A two-dimensional exciton near a metal gate

At the distance d = 3 begins a metal, so v = 1/r − 1/√(r² + 36). In excitonic units the relative motion in the continuum plane has H = −½∇² + V, with V = −v. Enclose E, the lowest level with angular momentum m = 0.

Bounds are rounded outwards (lower ones down, upper ones up), and coefficients so as to raise the parabola. Gaps and percentages come from the printed numbers.

Near 0, v ≈ 1/r − 1/6, and far out v ≈ 18/r³. Since V ≥ −1/r, the Coulomb level with no nodes, n = 1/2, gives E ≥ −1²/(2·0.5²) = −2. V is concave in r², so it lies below the parabola −1.333 + 0.4978r² that touches at r = 1. Its frequency is ω = √0.9956, so E ≤ −1.333 + ω ≤ −0.335.

The positive function ψ = (r + 27)^(−4.05) exp(−1.85r) has
  Hψ/ψ = V − 1.71125 + 1/r − 7.5675/(r + 27) − 10.22625/(r + 27)².
Interval arithmetic shows that this exceeds −1.85 everywhere, so by Barta's theorem E does too.
Some values, each from the unrounded v:
r | r·v | V | parabola | Hψ/ψ
0.01 | 0.998 | −99.8 | −1.33 | −1.84
0.05 | 0.992 | −19.8 | −1.33 | −1.84
0.1 | 0.983 | −9.83 | −1.33 | −1.84
0.2 | 0.967 | −4.83 | −1.31 | −1.84
0.4 | 0.933 | −2.33 | −1.25 | −1.83
0.5 | 0.917 | −1.83 | −1.21 | −1.83
0.8 | 0.868 | −1.08 | −1.01 | −1.83
1 | 0.836 | −0.836 | −0.835 | −1.83
2 | 0.684 | −0.342 | 0.658 | −1.83

Temple's E ≥ ⟨H⟩ − variance/(ρ − ⟨H⟩) needs a floor ρ under all but one level of m = 0. Counting nodes in a staircase below V gives ρ = −0.09. The trial φ = exp(−2r) has Hφ = (−2)exp(−2r) + (V + 1/r)φ, so ⟨H⟩ ≈ 2.000 − 3.834 = −1.834, the first term being kinetic, with variance 1.55e-6. Subtracting 1.55e-6/1.74 gives E ≥ −1.835.

Lehmann's and Ritz's bounds from (1 + (α − 2)r)exp(−αr), with a geometric sequence of α chosen afresh in each row. The moments (uncertified) are Ritz's, and the variance is that of the mixture with the highest Temple bound. Gaps are relative to the binding at the best upper bound.
functions | first α | ratio | ⟨r⟩ | ⟨v⟩ | variance | lower | upper | gap/binding | seconds, given the α
1 | 2 | – | 0.500 | 3.83 | 1.6e-6 | −1.83418092 | −1.83418002 | 4.9e-7 | 0.01

So −1.83418092 ≤ E ≤ −1.83418002. Relative to the binding energy, the earlier lower bounds fall short of the best upper one by 9.0% (Coulomb) and 0.86% (Barta).

Some low levels:
m, level | lower | upper
0, 1 | −1.8342 | −1.8341
1, 1 | −0.0757 | −0.0756
0, 2 | −0.0805 | −0.0804
0, 3 | −0.0009 | −0.0008
So 2p lies at least 0.0047 above 2s, with which 1/r makes it degenerate. The first two s levels' upper bounds give binding energies in the ratio 23, against 9 for 1/r. Two more cases were skipped as too weakly bound, if bound at all.